Handy–Bessis bounds for a planar rotor in the potential −cos 2φ + 8 sin 2φ + cos 3φ

A planar rotor has H = n² + V in units of its rotational constant, with V = −cos 2φ + 8 sin 2φ + cos 3φ and n = −i d/dφ on functions of period 2π. V has a local minimum of −8.71 at φ ≈ −0.789; a local minimum of −7.61 at φ ≈ 2.51; a local maximum of 7.29 at φ ≈ 0.781; a local maximum of 8.92 at φ ≈ −2.25. Bound the lowest level, E₀.

Bounds, including derived ones, are rounded outwards (lower ones down, upper ones up). Widths come from the printed numbers.

The lowest state has no node, so cₜ = ∫ψ cos tφ dφ and sₜ = ∫ψ sin tφ dφ are the moments of a positive measure. For a test function h, (H − E)h = R with
  R = −h″ + (−cos 2φ + 8 sin 2φ + cos 3φ − E)h.
At E = E₀, ∫Rψ dφ = 0. Taking h = cos tφ and sin tφ gives
  0.5cₜ₊₃ − 0.5cₜ₊₂ + [t² − E]cₜ − 0.5cₜ₋₂ + 0.5cₜ₋₃ + 4sₜ₊₂ − 4sₜ₋₂ = 0
  −4cₜ₊₂ + 4cₜ₋₂ + 0.5sₜ₊₃ − 0.5sₜ₊₂ + [t² − E]sₜ − 0.5sₜ₋₂ + 0.5sₜ₋₃ = 0
With c₀ = 1, in terms of E, c₁, s₁, c₂, s₂ and s₃,
  c₃ = E + c₂ − 8s₂
  s₄ = 8E − 8c₁ − 3s₁ + 2Es₁ + 8c₂ − 63s₂ + s₃
  c₄ = E − c₁ + 2Ec₁ − 8s₁ − 8s₂ − 8s₃
  s₅ = −8 + 16E − 16c₁ + 16Ec₁ − 66s₁ + 2Es₁ + 8c₂ − 135s₂ + 2Es₂ − 63s₃
  c₅ = 1 − 63E + 62c₁ + 2Ec₁ + 16s₁ − 16Es₁ − 72c₂ + 2Ec₂ + 496s₂ − 16s₃

Their Toeplitz matrix must be positive. Where that fails, some h has R > 0, which the integral above forbids at E₀. At E = −7,
  h = 180 − 100 cos φ + 100 sin φ − 100 sin 2φ − cos 3φ
  h″ = 100 cos φ − 100 sin φ + 400 sin 2φ + 9 cos 3φ
  R = 859.5 − 349.5 cos φ + 504 sin φ − 230 cos 2φ + 290 sin 2φ − 186 cos 3φ − 450 sin 3φ + 350 cos 4φ + 100 sin 4φ + 0.5 cos 5φ − 54 sin 5φ − 0.5 cos 6φ
R is positive, with minimum 27 at φ ≈ −0.786. As h > 0 too, the local energy E + R/h exceeds E, and E₀ > −7 (Barta).
The table has the best bounds found as more moments are used, each with an exactly checked h. Diagonalization guides the search for E. The interval's width is relative to the first excitation energy, E₁ − E₀ ≈ 0.589.

moments up to | matrix size | E₀ | width | seconds
harmonic 4 | 5 | [−8.38, 7.67] | 27 | 0.04
harmonic 6 | 7 | [−6.19, 0.01] | 11 | 0.04
harmonic 8 | 9 | [−4.93, −3.81] | 1.9 | 0.06
harmonic 10 | 11 | [−4.678, −4.629] | 0.083 | 0.09
harmonic 12 | 13 | [−4.6555, −4.6520] | 0.0059 | 0.1
harmonic 14 | 15 | [−4.65384, −4.65366] | 3.1×10⁻⁴ | 0.2
harmonic 16 | 17 | [−4.6537563, −4.6537495] | 1.2×10⁻⁵ | 0.2
harmonic 20 | 21 | [−4.653752921, −4.653752915] | 1.0×10⁻⁸ | 0.5

Let E* be the lowest level for V = −0.5 cos 2φ + 8 sin 2φ + cos 3φ. With test functions h,
  R = −h″ + (−0.5 cos 2φ + 8 sin 2φ + cos 3φ − E)h
  0.5cₜ₊₃ − 0.25cₜ₊₂ + [t² − E]cₜ − 0.25cₜ₋₂ + 0.5cₜ₋₃ + 4sₜ₊₂ − 4sₜ₋₂ = 0
  −4cₜ₊₂ + 4cₜ₋₂ + 0.5sₜ₊₃ − 0.25sₜ₊₂ + [t² − E]sₜ − 0.25sₜ₋₂ + 0.5sₜ₋₃ = 0
  c₃ = E + 0.5c₂ − 8s₂
  s₄ = 8E − 8c₁ − 2.5s₁ + 2Es₁ + 4c₂ − 63s₂ + 0.5s₃
  c₄ = 0.5E − 1.5c₁ + 2Ec₁ − 8s₁ − 0.75c₂ − 4s₂ − 8s₃
At E = −7,
  h = 180 − 100 cos φ + 100 sin φ − 100 sin 2φ − cos 3φ
  h″ = 100 cos φ − 100 sin φ + 400 sin 2φ + 9 cos 3φ
  R = 859.5 − 374.75 cos φ + 479 sin φ − 140 cos 2φ + 290 sin 2φ − 211 cos 3φ − 425 sin 3φ + 350 cos 4φ + 75 sin 4φ + 0.25 cos 5φ − 54 sin 5φ − 0.5 cos 6φ
R is positive, with minimum 25 at φ ≈ −0.818. Also h > 0, so E* > −7.
Moments up to harmonic 20 put E* in [−4.654170139, −4.654170132], and E* − E₀ in [−0.000417224, −0.000417211].